Choosing moments to bound the energy of a C₁₁H₁₁ radical with one hexagon in the extended Hubbard model

The molecule is C₁₁H₁₁, with the SMILES [CH2]C=Cc1ccccc1C=C. Its 11 carbons, numbered in that order, have one π orbital each, and the 11 bonds are 1–2–…–11 and 4–9. The Hamiltonian is H = −t Σ hᵢⱼ + U Σ nᵢ↑nᵢ↓ + V Σ (nᵢ − 1)(nⱼ − 1), where hᵢⱼ = Σσ (c†ᵢσ cⱼσ + h.c.) hops along a bond. Here t = 1, U = 8 and V = 1 on the bonds, so energies are in units of t.

E₀ is the lowest energy of this finite lattice model with 11 π electrons. Which of 10 families of constraints raise a lower bound on it most?

Bounds are rounded outwards (lower ones down, upper ones up). Unless stated otherwise, gaps and percentages come from the printed numbers.

The Hückel levels are ±2.255, ±1.558, ±1.414, ±1, ±0.697 and 0, so 11 free electrons leave an open shell, with one in the orbital at 0, at a total of −13.85. With the interaction, the best determinant found gives E₀ ≤ −3.059, and a Lanczos vector of spin 1/2 over 213,444 determinants gives E₀ ≤ −4.025. Their difference, 0.966, serves as the correlation energy.

A ground state chosen with total Sᶻ = ½ makes the matrix ⟨A†B⟩ positive semidefinite for A, B in any list of operators, and has ⟨A†(Σnᵢ − 11)⟩ = ⟨A†(Sᶻ − ½)⟩ = 0, so the least ⟨H⟩ under these conditions is a lower bound. The first list has 1, cᵢσ, nᵢ, nᵢ↑nᵢ↓, cᵢ↑cᵢ↓, the spins Sᵢ and their adjoints. Averaging over particle–hole conjugation leaves 462 unknown moments, and the bound is −13.850, which up to rounding is no better than dropping the interaction. No state has the optimal moments found. They make atom 10 empty, single and double with probabilities p₀ = 0.000, p₁ = 1.000 and p₂ = 0.000, for which Cauchy–Schwarz limits √(⟨h₉,₁₀⟩² + ⟨h₁₀,₁₁⟩²) to √(8p₁)(√p₀ + √p₂) = 0.00, yet they have √(0.884² + 1.767²) = 1.98.

At atom 4 the equations of motion are
  [c₄↑, H] = −c₃↑ − c₅↑ − c₉↑ + 8n₄↓c₄↑ + φc₄↑,
  [n₄↓c₄↑, H] = 8n₄↓c₄↑ + φn₄↓c₄↑ − (n₄↓c₃↑ − S⁻₄c₃↓ + c†₃↓c₄↑c₄↓) − (n₄↓c₅↑ − S⁻₄c₅↓ + c†₅↓c₄↑c₄↓) − (n₄↓c₉↑ − S⁻₄c₉↓ + c†₉↓c₄↑c₄↓),
where φ = (n₃ − 1) + (n₅ − 1) + (n₉ − 1) is the potential of the other atoms.
They suggest some of these 10 candidates, each taken together with adjoints, spin-rotated images and i ↔ j:
- Hubbard operators: nᵢ↓cᵢ↑ on the 11 atoms
- hops: Σσ c†ᵢσ cⱼσ on the 11 bonds
- triplet pairs: cᵢ↑cⱼ↑ on the 11 bonds
- spin-dressed electrons: Sᶻᵢcⱼ↑ + S⁻ᵢcⱼ↓ on the 11 bonds
- charge-dressed electrons: nᵢcⱼ↑ on the 11 bonds
- exchange operators: Sᵢ·Sⱼ on the 11 bonds
- distant spin dressings: Sᶻᵢcₖ↑ + S⁻ᵢcₖ↓ on the 13 pairs i, k two bonds apart
- distant pairs: cᵢσ cₖσ′ on the 13 pairs i, k two bonds apart
- two-site density matrices: ρ ⪰ 0 on the 11 bonds
- stationarity conditions: ⟨[H, A†B]⟩ = 0, true of any eigenstate, for A and B of the form cᵢ↑ or nᵢ↓cᵢ↑

Each round tries every candidate left. The table gives the share of the remaining gap that it closes, and the best is kept. A row ends when its family is kept, and too large means over 3500 moments. We stop after six rounds. Figures for sets whose bounds aren't printed use unrounded values.

candidate | round 1 | round 2 | round 3 | round 4 | round 5 | round 6
Hubbard operators | 83%
hops | 69% | 26% | <0.1% | 1% | 3% | 3%
triplet pairs | 0% | 0% | 0% | 0.1% | 1% | 1%
spin-dressed electrons | 0% | 32% | 43%
charge-dressed electrons | 75% | 47%
exchange operators | 0% | 0% | 0% | <0.1% | 0% | 0%
distant spin dressings | 0% | 13% | 16% | too large | too large | too large
distant pairs | 3% | 0% | 0% | 28%
two-site density matrices | 47% | 9% | 0.2% | 1% | 0.1% | 0.3%
stationarity conditions | 0% | 0% | 0.1% | 0.5% | 6%

round | added | moments | largest block | seconds for the kept set | E₀ ≥ | gap/correlation energy
1 | Hubbard operators | 627 | 22 | 0.2 | −5.698 | 173%
2 | charge-dressed electrons | 1230 | 44 | 1.1 | −4.909 | 92%
3 | spin-dressed electrons | 2208 | 66 | 7.6 | −4.531 | 52%
4 | distant pairs | 2559 | 66 | 10 | −4.391 | 38%
5 | stationarity conditions | 2702 | 66 | 13 | −4.369 | 36%
6 | hops | 2939 | 66 | 15 | −4.359 | 35%

The spin-dressed electrons work together with the Hubbard operators: they raise the bound by under 0.001 in round 1, but by 0.537 in round 2. Once the Hubbard operators are in, the gain from charge-dressed electrons falls from 7.339 to 0.789. Leaving one family out of the final set multiplies its gap by 2.0 (Hubbard operators), 1.46 (charge-dressed electrons), 2.6 (spin-dressed electrons), 1.47 (distant pairs), 1.07 (stationarity conditions) and 1.03 (hops).

Here are some uncertified moments of the optima found, beside the trial state's. Spin correlations are left out where the energy needn't fix them yet.

moment | round 1 | round 2 | round 6 | trial state
⟨n₁↑n₁↓⟩ | 0.028 | 0.027 | 0.026 | 0.028
⟨n₂↑n₂↓⟩ | 0.060 | 0.050 | 0.048 | 0.047
⟨n₃↑n₃↓⟩ | 0.058 | 0.045 | 0.046 | 0.041
⟨n₄↑n₄↓⟩ | 0.086 | 0.065 | 0.067 | 0.060
⟨n₅↑n₅↓⟩ | 0.060 | 0.047 | 0.052 | 0.046
⟨h₁₂⟩ | 0.879 | 0.836 | 0.764 | 0.822
⟨h₂₃⟩ | 0.885 | 0.781 | 0.714 | 0.621
⟨h₃₄⟩ | 0.828 | 0.732 | 0.676 | 0.607
⟨h₄₅⟩ | 0.852 | 0.748 | 0.713 | 0.633
⟨h₄₉⟩ | 0.798 | 0.685 | 0.657 | 0.605
⟨S₁·S₂⟩ | – | – | −0.475 | −0.530
⟨S₂·S₃⟩ | – | – | −0.409 | −0.334
⟨S₃·S₄⟩ | – | – | −0.359 | −0.315
⟨S₄·S₅⟩ | – | – | −0.356 | −0.327

The mean occupations per one-electron orbital, each rounded on its own, are:

level | round 1 | round 2 | round 6 | trial state
−2.255 | 1.853 | 1.765 | 1.708 | 1.658
−1.558 | 1.700 | 1.629 | 1.586 | 1.547
−1.414 | 1.672 | 1.595 | 1.573 | 1.526
−1.000 | 1.534 | 1.462 | 1.469 | 1.423
−0.697 | 1.385 | 1.341 | 1.386 | 1.370
0.000 | 1.000 | 1.000 | 1.000 | 1.000
0.697 | 0.615 | 0.658 | 0.614 | 0.630
1.000 | 0.466 | 0.538 | 0.531 | 0.577
1.414 | 0.328 | 0.405 | 0.427 | 0.474
1.558 | 0.300 | 0.371 | 0.414 | 0.453
2.255 | 0.148 | 0.235 | 0.293 | 0.342

With the multipliers checked in interval arithmetic, the families kept give −4.359 ≤ E₀ ≤ −4.025. For other values of V, here is the bracket with the first list and Hubbard operators, and the share of it that one more family closes.

V | 0 | 2 | 4 | 8
E₀ ≤ | −3.600 | −4.562 | −6.699 | −41.387
E₀ ≥ | −4.570 | −7.409 | −14.820 | −46.812
hops | 0% | 42% | 45% | 47%
triplet pairs | 0% | 0% | 0% | 0%
spin-dressed electrons | 53% | 17% | 3% | 4%
charge-dressed electrons | 16% | 64% | 68% | 65%
exchange operators | 0% | 0% | 0% | 0%
distant spin dressings | 17% | 8% | 2% | 1%
distant pairs | 0% | 0% | 0% | 0%
two-site density matrices | 1% | 11% | 15% | 42%
stationarity conditions | 0.4% | 0% | 0% | 0%